Lowest energy at 2 flux quanta per cell in a hexagonal lattice with plane group p3m1

A spinless charge in the infinite plane has H = (−i∇ − A)² + V, with

V = 0.2 C₁ + 0.2 C₂ + 0.1 C₃
C₁ = cos x + cos y + cos(x − y)
C₂ = sin x − sin y − sin(x − y)
C₃ = cos 2x + cos 2y + cos(2x − 2y)

The coordinates are the phases bᵢ·r of the cell's reciprocal basis, so ∇² = ∂x² + ∂x∂y + ∂y², with energies in units of ħ²b₁²/2m. Reciprocal vectors G = (h, j) have integer entries, and |G|² = h² + hj + j². Lengths are in units of 1/b₁. The field B = curl A is uniform, and B times the cell's area is 2π × 2. Bound the bottom E₀ of the spectrum.

Bounds are rounded outwards (lower ones down, upper ones up) unless marked ≈, and the factors exp(−X/2) and √(1 − exp(−X)) below are rounded up. Percentages come from the printed numbers.

The cell's area is 4π²/√0.75, so B ≈ 0.2756644, and without V the Landau levels are (2n + 1)B. Term by term V ≥ −(0.2×3 + 0.2×3 + 0.1×3) = −1.5, and subdividing the cell proves V ≥ v = −0.97. Hence E₀ ≥ B + v ≥ −0.695. By the diamagnetic inequality, E₀ is also at least its value with no field, which plane waves put above −0.146. To mix the two, let K = (−i∇ − A)² ≥ B and write H = 0.3K + (0.7K + V). The bracket is at least the bottom of −0.7∇² + V, which plane waves put above −0.211. So E₀ ≥ 0.3B − 0.211 ≥ −0.129, better than either.

Let P project on the lowest Landau level. It turns a wave exp(iG·r) into exp(−X/2) times a unitary, with X = |G|²/2B. These are the waves of V and V²:

wave | G² | sum of coefficients' sizes ≤ | X | exp(−X/2) ≤
C₁ | 1 | 3 | 1.814 | 0.404
C₂ | 1 | 3 | 1.814 | 0.404
C₃ | 4 | 3 | 7.26 | 0.027
C₄ = cos(2x − y) + cos(x − 2y) + cos(x + y) | 3 | 3 | 5.44 | 0.066
C₅ = sin 2x − sin 2y − sin(2x − 2y) | 4 | 3 | 7.26 | 0.027
C₆ = cos(3x − 2y) + cos(3x − y) + cos(2x − 3y) + cos(2x + y) + cos(x − 3y) + cos(x + 2y) | 7 | 6 | 12.7 | 0.002
C₇ = sin(3x − 2y) − sin(3x − y) + sin(2x − 3y) − sin(2x + y) − sin(x − 3y) + sin(x + 2y) | 7 | 6 | 12.7 | 0.002
C₈ = cos 3x + cos 3y + cos(3x − 3y) | 9 | 3 | 16.3 | 0.001
C₉ = sin 3x − sin 3y − sin(3x − 3y) | 9 | 3 | 16.3 | 0.001
C₁₀ = cos(4x − 2y) + cos(2x − 4y) + cos(2x + 2y) | 12 | 3 | 21.8 | 0.001
C₁₁ = cos 4x + cos 4y + cos(4x − 4y) | 16 | 3 | 29.0 | 0.001

So ‖PVP‖ ≤ 0.6×0.404 + 0.6×0.404 + 0.3×0.027 = 0.4929. Each wave leaks out of the level with amplitude √(1 − exp(−X)), so the squared coupling to higher levels is at most (0.6×0.915 + 0.6×0.915 + 0.3×1)² ≤ 1.955. It's also at most ‖PV²P‖, and
V² = 0.135 + 0.02 C₁ − 0.1 C₂ + 0.01 C₃ + 0.12 C₄ + 0.04 C₅ + 0.02 C₆ + 0.02 C₇ + 0.02 C₈ + 0.02 C₉ + 0.01 C₁₀ + 0.005 C₁₁
makes that at most 0.135 + 0.06×0.404 + 0.3×0.404 + 0.03×0.027 + 0.36×0.066 + 0.12×0.027 + 0.12×0.002 + 0.12×0.002 + 0.06×0.001 + 0.06×0.001 + 0.03×0.001 + 0.015×0.001 ≤ 0.309. The two blocks of H are at least B − 0.4929 ≥ −0.2173 and 3B + v ≥ −0.1431. The 2×2 matrix with that diagonal and squared coupling 0.309 gives E₀ ≥ −0.738, which is no improvement. From above, the level's Gaussian state damps each wave by exp(−X). Centred at (4/3, 2/3)π, where C₁ ≈ −1.50, C₂ ≈ −2.60 and C₃ ≈ −1.50, it gives E₀ ≤ 0.142.

The unitaries for (1, 0) and (0, 1) commute up to exp(±2πi × 1/2), so they reduce to 2×2 clock and shift matrices, times phases exp(iθ₁) and exp(iθ₂). Now let P keep N levels. At each θ, Ritz's method gives an upper bound. Any E < (2N + 1)B + v is a lower one if no eigenvalue falls below it on subtracting [PV²P − (PVP)²]/[(2N + 1)B + v − E] (Schur). The best state's energy is stationary in θ, so a grid of half-spacing δ misses it by at most ½Σ|V(G)|(|h| + |j|)²δ² ≈ 2.05δ², an allowance that the lower bounds include.

N | (2N + 1)B + v | E₀ ≥ | E₀ ≤ | width/(B − E₀) | allowance for θ | time
1 | −0.14 | −0.470 | 0.081 | 178% | 0.016 | 0.2 s
2 | 0.41 | −0.165 | 0.032 | 64% | 0.0017 | 1.2 s
4 | 1.51 | −0.048 | −0.022 | 8.4% | 0.00019 | 1.5 s
8 | 3.72 | −0.0343 | −0.0316 | 0.87% | 2.1×10⁻⁵ | 2.0 s
32 | 16.95 | −0.033412 | −0.033389 | 0.0074% | 2.1×10⁻⁵ | 9.8 s

So −0.033412 ≤ E₀ ≤ −0.033389, and the lattice lowers the energy by between 0.309053 and 0.309077. The lowest level's upper bound alone finds 63% of the proved 0.309053. At other fields:

flux quanta | B | E₀ | B − E₀
0 | 0 | [−0.146, −0.145] | [0.145, 0.146]
1 | 0.1378 | [−0.091, −0.089] | [0.226, 0.229]
2 | 0.2756644 | [−0.033412, −0.033389] | [0.309053, 0.309077]
4 | 0.5513 | [0.123, 0.125] | [0.426, 0.429]